Choosing moments to bound the energy of a C₁₀H₁₀ non-Kekulé diradical with one triangle in the Pariser–Parr–Pople model

The molecule is C₁₀H₁₀, with the SMILES [CH2]C(=C)C(=C)C([CH2])=C1C=C1. Its 10 carbons, numbered in that order, have one π orbital each, and the 10 bonds are 1–2–3, 4–5, 6–7, 8–9–10, 2–4, 4–6, 6–8 and 8–10. The Hamiltonian is H = −t Σ hᵢⱼ + U Σ nᵢ↑nᵢ↓ + Σ Vᵢⱼ(nᵢ − 1)(nⱼ − 1), where hᵢⱼ = Σσ (c†ᵢσ cⱼσ + h.c.) hops along a bond. Here t = 2.4 eV and U = 11.26 eV. The geometry is idealized as flat, with bonds of 1.4 Å, regular rings, radial bonds from the rings and 120° angles in the chains; 1–2–4–5, 2–4–6–8 and 4–6–8–9 are trans. The last sum has each pair of atoms once. At r Å apart, Vᵢⱼ is Ohno's form U/√(1 + (Ur/14.4)²) rounded to 0.01 eV, which at the shortest distances gives 7.59 eV at 1.40 Å, 5.25 eV at 2.425 Å and 4.81 eV at 2.705 Å.

E₀ is the lowest energy of this finite lattice model with 10 π electrons. Which of nine families of constraints raise a lower bound on it most cheaply?

Bounds are rounded outwards (lower ones down, upper ones up), and in the table of candidates, shares between 1.5% and 2% are rounded down. Unless stated otherwise, gaps and percentages come from the printed numbers.

The Hückel levels are −5.651, −4.574, −2.835, −1.407, 0, 1.088, 2.005, 2.400, 3.741 and 5.232 eV, so 10 free electrons close a shell below a gap of 1.088 eV, at a total of −28.93 eV. With the interaction, the best determinant found, with Sᶻ = 1, gives E₀ ≤ −18.279 eV, and a Lanczos vector of spin 1 over 63,504 determinants gives E₀ ≤ −19.353 eV. Their difference, 1.074 eV, serves as the correlation energy.

A ground state makes the matrix ⟨A†B⟩ positive semidefinite for A, B in any list of operators, and has ⟨A†(Σnᵢ − 10)⟩ = 0, so the least ⟨H⟩ under these conditions is a lower bound. The first list has 1, cᵢσ, nᵢ, nᵢ↑nᵢ↓, cᵢ↑cᵢ↓, the spins Sᵢ and their adjoints. Averaging over spin rotations leaves 335 unknown moments, and the bound is −26.995 eV. No state has the optimal moments found. They make atom 4 empty, single and double with probabilities p₀ = 0.000, p₁ = 1.000 and p₂ = 0.000, for which Cauchy–Schwarz limits √(⟨h₂₄⟩² + ⟨h₄₅⟩² + ⟨h₄₆⟩²) to √(8p₁)(√p₀ + √p₂) = 0.00, yet they have √(0.712² + 1.709² + 0.746²) = 2.00.

At atom 2 the equations of motion are
  [c₂↑, H] = −2.4c₁↑ − 2.4c₃↑ − 2.4c₄↑ + 11.26n₂↓c₂↑ + φc₂↑,
  [n₂↓c₂↑, H] = 11.26n₂↓c₂↑ + φn₂↓c₂↑ − 2.4(n₂↓c₁↑ − S⁻₂c₁↓ + c†₁↓c₂↑c₂↓) − 2.4(n₂↓c₃↑ − S⁻₂c₃↓ + c†₃↓c₂↑c₂↓) − 2.4(n₂↓c₄↑ − S⁻₂c₄↓ + c†₄↓c₂↑c₂↓),
where φ = 7.59(n₁ − 1) + 7.59(n₃ − 1) + 7.59(n₄ − 1) + 5.25(n₅ − 1) + … is the potential of the other atoms.
They suggest some of these nine candidates, each taken together with adjoints, spin-rotated images and i ↔ j:
- Hubbard operators: nᵢ↓cᵢ↑ on the 10 atoms
- bond hops: c†ᵢσ cⱼσ′ on the 10 bonds
- spin-dressed electrons: Sᶻᵢcⱼ↑ + S⁻ᵢcⱼ↓ on the 10 bonds
- pair-dressed holes: c†ⱼ↓cᵢ↑cᵢ↓ on the 10 bonds
- assisted hops: Σσ (nᵢ,−σ − ½)c†ᵢσ cⱼσ on the 10 bonds
- spin-dressed Hubbard operators: Sᶻᵢ(nⱼ↓ − ½)cⱼ↑ + S⁻ᵢ(nⱼ↑ − ½)cⱼ↓ on the 10 bonds
- distant charge dressings: nᵢcₖ↑ on the 11 pairs i, k two bonds apart
- distant pair dressings: c†ₖ↓cᵢ↑cᵢ↓ on the 11 pairs i, k two bonds apart
- three-site density matrices: ρ ⪰ 0 on the 12 connected triples

Each round tries every candidate left. The table gives the share of the remaining gap that it closes, and in brackets the moments that it adds. Of those that close at least 2% and a third of the round's largest share, the best per added moment is kept. A row ends when its family is kept, and too large means over 3500 moments. We stop after six rounds. Figures for sets whose bounds aren't printed use unrounded values.

candidate | round 1 | round 2 | round 3 | round 4 | round 5 | round 6
Hubbard operators | 51% (135)
bond hops | 80% (420) | 63% (400)
spin-dressed electrons | 0% (356) | 26% (480) | 31% (441)
pair-dressed holes | 32% (332) | 5% (472) | 8% (441) | 44% (700) | 21% (592)
assisted hops | 32% (743) | 6% (702) | 13% (955) | 23% (916) | 19% (716) | 17% (716)
spin-dressed Hubbard operators | 0% (400) | 3% (480) | 3% (480) | 5% (684) | 15% (592) | 11% (840)
distant charge dressings | 1% (405) | 31% (530) | 13% (482) | 14% (839) | 9% (773) | too large
distant pair dressings | 0.4% (382) | 12% (536) | 3% (534) | 1.8% (844) | 4% (778) | too large
three-site density matrices | 58% (879) | 41% (816) | 36% (705) | 51% (608)

round | added | moments | largest block | seconds for the kept set | E₀ ≥ | gap/correlation energy
1 | Hubbard operators | 470 | 20 | 0.08 | −23.130 | 352%
2 | bond hops | 870 | 40 | 0.3 | −20.744 | 130%
3 | spin-dressed electrons | 1311 | 40 | 0.8 | −20.308 | 89%
4 | three-site density matrices | 1919 | 40 | 2.4 | −19.818 | 43%
5 | pair-dressed holes | 2511 | 60 | 4.7 | −19.721 | 34%
6 | assisted hops | 3227 | 80 | 8.5 | −19.657 | 28%

The distant charge dressings work together with the Hubbard operators: they raise the bound by 0.047 eV in round 1, but by 1.169 eV in round 2. Once the three-site density matrices are in, the gain from pair-dressed holes falls from 0.417 eV to 0.097 eV. Leaving one family out of the final set multiplies its gap by 1.15 (Hubbard operators), 4.8 (bond hops), 2.2 (spin-dressed electrons), 1.56 (three-site density matrices), 1.24 (pair-dressed holes) and 1.21 (assisted hops).

Here are some uncertified moments of the optima found, beside the trial state's. Some spin correlations are left out.

moment | round 1 | round 2 | round 6 | trial state
⟨n₁⟩ | 1.023 | 1.022 | 1.007 | 0.997
⟨n₂⟩ | 1.006 | 1.009 | 0.998 | 0.996
⟨n₃⟩ | 1.024 | 1.026 | 1.014 | 1.008
⟨n₄⟩ | 1.002 | 0.993 | 0.990 | 0.981
⟨n₅⟩ | 1.042 | 1.061 | 1.049 | 1.045
⟨n₁↑n₁↓⟩ | 0.097 | 0.113 | 0.117 | 0.108
⟨n₂↑n₂↓⟩ | 0.218 | 0.207 | 0.201 | 0.198
⟨n₃↑n₃↓⟩ | 0.102 | 0.117 | 0.119 | 0.116
⟨n₄↑n₄↓⟩ | 0.220 | 0.187 | 0.190 | 0.183
⟨n₅↑n₅↓⟩ | 0.165 | 0.172 | 0.180 | 0.180
⟨h₁₂⟩ | 1.260 | 1.260 | 1.237 | 1.240
⟨h₂₃⟩ | 1.276 | 1.271 | 1.240 | 1.252
⟨h₂₄⟩ | 0.771 | 0.775 | 0.698 | 0.632
⟨h₄₅⟩ | 1.567 | 1.532 | 1.589 | 1.640
⟨h₄₆⟩ | 0.801 | 0.814 | 0.729 | 0.659
⟨S₁·S₂⟩ | – | – | −0.254 | −0.259
⟨S₂·S₃⟩ | – | – | −0.256 | −0.262
⟨S₂·S₄⟩ | – | – | −0.079 | −0.061
⟨S₄·S₅⟩ | – | – | −0.375 | −0.396

The mean occupations per one-electron orbital, each rounded on its own, are:

level | round 1 | round 2 | round 6 | trial state
−5.651 | 1.997 | 1.978 | 1.971 | 1.971
−4.574 | 1.995 | 1.973 | 1.961 | 1.954
−2.835 | 1.971 | 1.947 | 1.922 | 1.915
−1.407 | 1.896 | 1.922 | 1.852 | 1.840
0.000 | 1.049 | 1.069 | 1.014 | 1.000
1.088 | 0.539 | 0.674 | 0.773 | 0.783
2.005 | 0.158 | 0.119 | 0.270 | 0.342
2.400 | 0.370 | 0.266 | 0.119 | 0.047
3.741 | 0.020 | 0.036 | 0.086 | 0.106
5.232 | 0.004 | 0.016 | 0.032 | 0.041

With the multipliers checked in interval arithmetic, the families kept give −19.657 ≤ E₀ ≤ −19.353 eV. For the plain Hubbard model on the same graph, in units of t, here is the bracket with the first list and Hubbard operators, and the share of it that one more family closes.

model | Hubbard, U = 1t | Hubbard, U = 2t | Hubbard, U = 4t
E₀ ≤ | −9.545 | −7.605 | −5.172
E₀ ≥ | −9.824 | −8.329 | −6.388
bond hops | 26% | 27% | 32%
spin-dressed electrons | 73% | 66% | 67%
pair-dressed holes | 14% | 9% | 13%
assisted hops | 2% | 7% | 16%
spin-dressed Hubbard operators | 11% | 14% | 26%
distant charge dressings | 15% | 7% | 3%
distant pair dressings | 19% | 5% | 2%
three-site density matrices | 62% | 55% | 51%